Bosons with pair hopping on the star lattice at filling 1

Each site of the infinite star lattice (the 3.12.12 tiling, whose triangles are joined by link bonds) holds any number of bosons, n = b†b. A site has 2 triangle bonds and 1 link bond.
H = −Σ_triangle K_ij − ¼ Σ_link K_ij + Σ u_i, with K_ij = b_i†b_j + (2/3)b_i†²b_j² + h.c. and u = 5n(n − 1).
Bound e, the lowest energy per site at mean density ⟨n⟩ = 1.

Bounds and percentage ranges are rounded outwards (lower ends down, upper ends up), and the tail's coefficients down. Gaps and other percentages come from the printed numbers.

Anderson's bound writes H as a sum of overlapping cluster Hamiltonians h, each at least its lowest level. A chemical potential handles the density: replacing u by v = u − 0.1n shifts e by −0.1. Each h conserves N = Σ n, so small N can be diagonalized (levels at or near the minimum are rounded down, to certified floors). For the tail of large N, h is bounded by a sum of one-site floors, since K_ij ≤ κ_i + κ_j with κ = (1/3)n + (2/3)n².
A triangle bond has h = −K₁₂ + (4/9)(v₁ + v₂). On |1, 1⟩, |2, 0⟩ (symmetrized) it is [−4/45, −2; −2, 136/45]. For N = 0…2 the lowest levels are 0, −1.044, −1.0671. For whole n the floor is (14/9)n² − 2.6n ≥ 2n − 137/45 on each end, so h ≥ 2N − 274/45, which is at least −0.0889 from N = 3 on.
A link bond has 1/4 times the h of a triangle bond.
So e ≥ 0.1 − 1.0671 + 1/2 × (−0.2668) ≥ −1.101.

For the star of bonds around a site, let h be 0.66u − 2.22n at the centre, plus the mean of 0.32u − 0.61n − K over its 2 triangle neighbours, plus 0.02u + 0.04n − 0.125K for its link neighbour. For N = 0…7 the lowest levels are 0, −2.458, −3.125, −3.487, −3.4887, −3.33, −3.041, −2.632, and none is below −2.097 from there to N = 17. For whole n the floor is 2.55n² − 5.895n ≥ 0.3n − 3.645 on the centre, (7/15)n² − (763/600)n ≥ 0.3n − 383/300 on each of 2 tips and (1/60)n² − (61/600)n ≥ 0.3n − 2.42 on one tip, so h ≥ 0.3N − 8.6184, which is at least −3.2184 from N = 18 on. The stars add up to H with u replaced by u − 2.79n, so e ≥ 2.79 − 3.4887 ≥ −0.699.

Trial states bound e from above. The best Gutzwiller product of one-site states that was found has probabilities P(0), P(1), … ≈ 0.119, 0.771, 0.102, 0.008, <0.001, … with |⟨b⟩| = 0.75. From its unrounded amplitudes, on-site energy 1.2715 and hopping −1.4687 give e ≤ −0.197. Products of clusters of 2 sites, holding 1/3 of the triangle bonds and 1/3 of the link bonds, give −0.267. Those of 3 sites, holding all the triangle bonds, give −0.616.

In the table, a cluster's bonds first have equal weights within a class, each with its share of its ends. Then each u, n and bond gets its own weight. The chemical potential is optimized for every entry. Sectors up to the listed N (lower for a row's smaller clusters) are certified one by one, on symmetric states, which hold the lowest level by Perron–Frobenius. A double star is a bond and every bond that touches it. A star's rim is the bonds among its tips. 'With all neighbours' adds every adjacent site, and all bonds among them. A ball of radius 2 has the sites within two steps of one, and their bonds. An asterisk means that the tail's floor is reached, so a higher N could do better. Gaps from the reweighted bounds to −0.616 are relative to T = 1.42, the size of the hopping energy in the cluster product.
clusters | sites | N ≤ | states in the largest sector | e ≥ (equal) | e ≥ (reweighted) | gap | seconds
bonds | 2, 2 | 24 | 13 | −1.101 | −1.101 | 34% | 0.2
triangles + link bonds | 3, 2 | 6 | 7 | −0.840 | −0.840 | 16% | 0.1
stars | 4 | 16 | 525 | −0.742 | −0.699* | 5.8% | 1
stars with their rims | 4 | 16 | 525 | −0.722 | −0.693* | 5.4% | 2
double stars | 5, 6 | 23 | 14742 | −0.704 | −0.662* | 3.2% | 13
triangles with all neighbours | 6 | 23 | 16744 | −0.690 | −0.667* | 3.6% | 12
bonds with all neighbours | 5, 6 | 23 | 14742 | −0.697 | −0.662* | 3.2% | 12
balls of radius 2 | 8 | 17 | 103323 | −0.684 | −0.661* | 3.2% | 130

For the balls of radius 2, leaving the weights of n, of u or of the bonds unoptimized gives −0.669, −0.680 or −0.675. With all weights free, also making equivalent sites agree on every P(n) up to n = 4 gives −0.648. Thus −0.648 ≤ e ≤ −0.616, and the Gutzwiller bound is too high by 29% to 32% of T.

With the hopping scaled by s, using reweighted stars with their rims:
s | e ≥ | Gutzwiller e ≤ | its largest |⟨b⟩|
1/4 | −0.030 | 0.000 | 0
1/2 | −0.135 (limited by the tail) | 0.000 | 0
3/4 | −0.346 (limited by the tail) | 0.000 | 0
5/4 | −1.179 (limited by the tail) | −0.671 | 0.89
As e is concave in s, the true hopping energy at s = 1 is at least (−1.179 + 0.616)/0.25 = −2.252 and at most (−0.616 + 0.346)/0.25 = −1.08.